Bazley's bounds for two particles on a sphere around a magnetic monopole, with inverse-quartic repulsion

Two charged particles on a sphere that is pierced evenly by one flux quantum have H = ½(π₁² + π₂²) + V, with V = 3/r⁴ along the chord r, for unit radius. The π are kinetic momenta, every Landau level is kept, and there is no Zeeman term. E is the lowest level with total angular momentum 0, whose states are spatially antisymmetric.

Bounds are rounded outwards (lower ones down, upper ones up). Gaps come from the printed numbers.

Write the state as f(r) times the free state in the lowest Landau level. On f, H = 1/2 + K + V, and means ⟨…⟩ have the weight r³ on [0, 2]. Here Krᵏ = ¼k(k + 4) rᵏ − k(k + 2) rᵏ⁻², so Kr² = −8 + 3r². ⟨Krᵏ⟩ = 0 gives ⟨r²⟩ = 8/3, ⟨r⁴⟩ = 8, ⟨r⁶⟩ = 128/5 and ⟨r⁸⟩ = 256/3.

K has eigenfunctions f₀ = 1 and f₁ = 1 − (3/8)r², at 0 and 3, and ⟨f₁²⟩ = ⟨1 − (3/4)r² + (9/64)r⁴⟩ = 1 − 2 + 9/8 = 1/8. If P projects on the first n, Schwarz's inequality gives Bazley's V ≥ P(PV⁻¹P)⁻¹P. K plus this smaller operator is an n × n matrix with all other levels untouched, so its levels are lower bounds. V⁻¹ = r⁴/3 needs
⟨f₀|r⁴|f₀⟩ = ⟨r⁴⟩ = 8
⟨f₀|r⁴|f₁⟩ = ⟨r⁴ − (3/8)r⁶⟩ = 8 − 48/5 = −8/5
⟨f₁|r⁴|f₁⟩ = ⟨r⁴ − (3/4)r⁶ + (9/64)r⁸⟩ = 8 − 96/5 + 12 = 4/5.
Normalized, V⁻¹ ≈ [[2.667, −1.508], [−1.508, 2.133]], which is inverted before rounding.
n = 1 gives the level 3/8 ≈ 0.375 < 3, so E − 1/2 ≥ 0.375.
For n = 2, inverting and adding K gives [[0.625, 0.442], [0.442, 3.781]], with lowest eigenvalue 2.203 − √(1.578² + 0.442²) ≈ 0.564 < 8, so E − 1/2 ≥ 0.564.

Against the weight's r³, ⟨r⁻⁴⟩ diverges, so first-order theory gives no upper bound. Here are the bounds on E − 1/2, with gaps relative to V's shift of this level, about 0.643.
n | lower | below the final upper bound
1 | 0.375 | 42%
2 | 0.564 | 12%
4 | 0.6387 | 0.69%
8 | 0.64295 | 0.025%
16 | 0.6431060 | 0.00036%
32 | 0.643108269 | 4.2×10⁻⁶%
Inner projections and Rayleigh–Ritz on 16 powers of r, odd ones included and the trial ones starting at r (0.12 s), give 0.643108261 ≤ E − 1/2 ≤ 0.643108296. Altogether 1.143108269 ≤ E ≤ 1.143108296.